Bounds on the spin states of a linear trimer of face-sharing t₂g ions with five electrons

The cluster has nine orbitals and five electrons, with model parameters in eV:
- ions A and C: orbitals a, e and e′ at ε = 0; U = 5, J = 0.8
- ion B: orbitals a, e and e′ at ε = −2; U = 5, J = 0.8
Each atom has Σ εᵢnᵢ + U Σ nᵢ↑nᵢ↓, plus Kanamori's (U − 5J/2)nᵢnⱼ − 2J Sᵢ·Sⱼ + J(c†ᵢ↑c†ᵢ↓cⱼ↓cⱼ↑ + h.c.) for each pair of its orbitals. The hopping −t Σσ (c†ᵢσ cⱼσ + h.c.) has t = 0.6 for A(a)–B(a) and B(a)–C(a); t = −0.15 for A(e)–B(e), A(e′)–B(e′), B(e)–C(e) and B(e′)–C(e′).

E(S) is this finite model's lowest energy with total spin S, measured from 1.2 eV, the rounded minimum without hopping. Which spin is lowest, and how much of the Hilbert space does a proof need?

Bounds are rounded outwards (lower ones down, upper ones up). Differences and percentages come from the printed numbers.

Write n(s) for an atom with n electrons and spin s. The atomic multiplets used below are
- A and C: 0(0) at 0; 1(1/2) at 0; 2(1) at 2.6; 2(0) at 4.2; 3(3/2) at 7.8; 3(1/2) at 10.2 and 11.8
- B: 1(1/2) at −2; 2(1) at −1.4; 2(0) at 0.2; 3(3/2) at 1.8; 3(1/2) at 4.2 and 5.8

Sort the states of spin S into classes by the multiplet on each atom, merging classes that differ by a symmetry of the bond pattern. If a state's parts have lengths xₖ, then ⟨H⟩ ≥ Σ fₖxₖ² − 2Σ τₖₗxₖxₗ, where fₖ is class k's atomic energy and τₖₗ, for l < k, is the norm of the hopping between two classes. So this comparison matrix's lowest eigenvalue bounds E(S) from below. H also conserves the parity of the electron count in each of {A(a), B(a), C(a)}, {A(e), B(e), C(e)} and {A(e′), B(e′), C(e′)}, so each parity sector can have its own matrix, and E(S) is at least the least of their bounds. Numerically a lowest state lies in (even, even, odd) for S = 1/2, (even, odd, even) for S = 3/2 and (odd, even, even) for S = 5/2. There the matrix has 53 classes for S = 1/2, 29 classes for S = 3/2 and seven classes for S = 5/2, of which the table lists the main ones.

class | A B C | f | τ to earlier rows, S = 1/2 | τ to earlier rows, S = 3/2 | τ to earlier rows, S = 5/2 | x² at the bound, S = 5/2 | true weight
1 | 2(1) 2(1) 1(1/2) | 0 | – | – | – | 0.686 | 0.677
2 | 1(1/2) 3(3/2) 1(1/2) | 0.6 | 0.377 to 1 | 0.632 to 1 | 0.875 to 1 | 0.242 | 0.299
3 | 2(0) 2(1) 1(1/2) | 1.6 | 0.791 to 2 | 0.631 to 2 | no such state | – | –
4 | 2(1) 2(0) 1(1/2) | 1.6 | – | – | no such state | – | –
5 | 2(1) 1(1/2) 2(1) | 2 | 0.789 to 1, 0.651 to 4 | 0.849 to 1, 0.722 to 4 | 0.711 to 1 | 0.045 | 0.019
6 | 1(1/2) 3(1/2) 1(1/2) | 3 | 0.741 to 1, 0.504 to 3, 0.627 to 4 | 0.632 to 1, 0.580 to 3, 0.641 to 4 | no such state | – | –
7 | 2(0) 2(0) 1(1/2) | 3.2 | 0.813 to 6 | no such state | no such state | – | –
8 | 2(1) 3(3/2) 0(0) | 3.2 | 0.636 to 1 | 0.636 to 1 | 0.636 to 1 | 0.017 | 0.001
9 | 2(1) 1(1/2) 2(0) | 3.6 | 0.619 to 1, 0.334 to 3, 0.429 to 4, 0.619 to 7 | 0.619 to 1, 0.667 to 3, 0.429 to 4 | no such state | – | –
10 | 1(1/2) 3(1/2) 1(1/2) | 4.6 | 0.751 to 1, 0.436 to 3, 0.396 to 4, 0.515 to 7 | 0.640 to 1, 0.503 to 3, 0.456 to 4 | no such state | – | –
11 | 3(3/2) 1(1/2) 1(1/2) | 4.6 | 0.357 to 1, 0.592 to 4 | 0.618 to 1, 0.592 to 4 | 0.618 to 1 | 0.009 | 0.004
12 | 2(1) 3(1/2) 0(0) | 5.6 | 0.609 to 1, 0.609 to 4 | 0.609 to 1, 0.609 to 4 | no such state | – | –
13 | 3(1/2) 1(1/2) 1(1/2) | 7 | 0.619 to 1, 0.619 to 3, 0.429 to 4, 0.701 to 7 | 0.505 to 1, 0.619 to 3, 0.429 to 4 | no such state | – | –
14 | 3(1/2) 1(1/2) 1(1/2) | 8.6 | 0.578 to 1, 0.357 to 3, 0.357 to 4, 0.444 to 7 | 0.472 to 1, 0.357 to 3, 0.357 to 4 | no such state | – | –
the rest | … | … | … | … | … | 0.0007 | 0.0001

With their entries unrounded, the whole matrices' lowest eigenvalues are at least −1.339, −1.368 and −0.873. Next, keep all states below a cut in f. Alone they give an upper bound. Keeping their coupling to the rest, whose own block is replaced by floors from its comparison matrix, gives a lower bound. For S = 5/2 the cuts keep 63, 90, 120, 126 and 126 of 126 states. The last row is a verified diagonalization, and the others took 28 s in all.

method | E(1/2) | E(3/2) | E(5/2)
classes by charge alone | ≥ −1.596 | ≥ −1.529 | ≥ −0.953
classes by multiplet | ≥ −1.501 | ≥ −1.528 | ≥ −0.953
classes by multiplet and parity | ≥ −1.339 | ≥ −1.368 | ≥ −0.873
cut at 1 eV | [−1.339, −0.287] | [−1.244, −0.514] | [−0.705, −0.624]
cut at 3 eV | [−0.937, −0.389] | [−0.764, −0.567] | [−0.687, −0.654]
cut at 6 eV | [−0.661, −0.578] | [−0.667, −0.621] | [−0.677, −0.675]
cut at 10 eV | [−0.640, −0.625] | [−0.665, −0.649] | [−0.677, −0.676]
cut at 16 eV | [−0.639, −0.638] | [−0.665, −0.664] | [−0.677, −0.676]
all states | [−0.6383, −0.6382] | [−0.6647, −0.6646] | [−0.6765, −0.6764]

For S = 5/2 the multiplet bound in the sector shown misses the last row's upper end by 0.1966 eV, or 29% of |E(5/2)|, which measures the gain from hopping. Making the true state's couplings between classes all negative changes nothing, so the slack comes from its parts not attaining the norms and floors. The ground state is a sextet, and the quartet is 11.7 to 11.9 meV higher. Given its upper bound, the rows down to the cut at 6 eV already exclude the other spins shown. Comparing the bounds by multiplet and parity with each other would wrongly favour S = 3/2.

With every hopping scaled, the bound by multiplet and parity and a numerical eigenvector give these brackets.

factor | E(1/2) | E(3/2) | E(5/2) | width/|E(5/2)|
0.25 | [−0.091, −0.043] | [−0.114, −0.059] | [−0.097, −0.075] | 29%
0.5 | [−0.354, −0.171] | [−0.409, −0.204] | [−0.314, −0.246] | 28%
1.5 | [−2.781, −1.300] | [−2.649, −1.297] | [−1.505, −1.150] | 31%
2 | [−4.456, −2.082] | [−4.082, −2.048] | [−2.176, −1.648] | 32%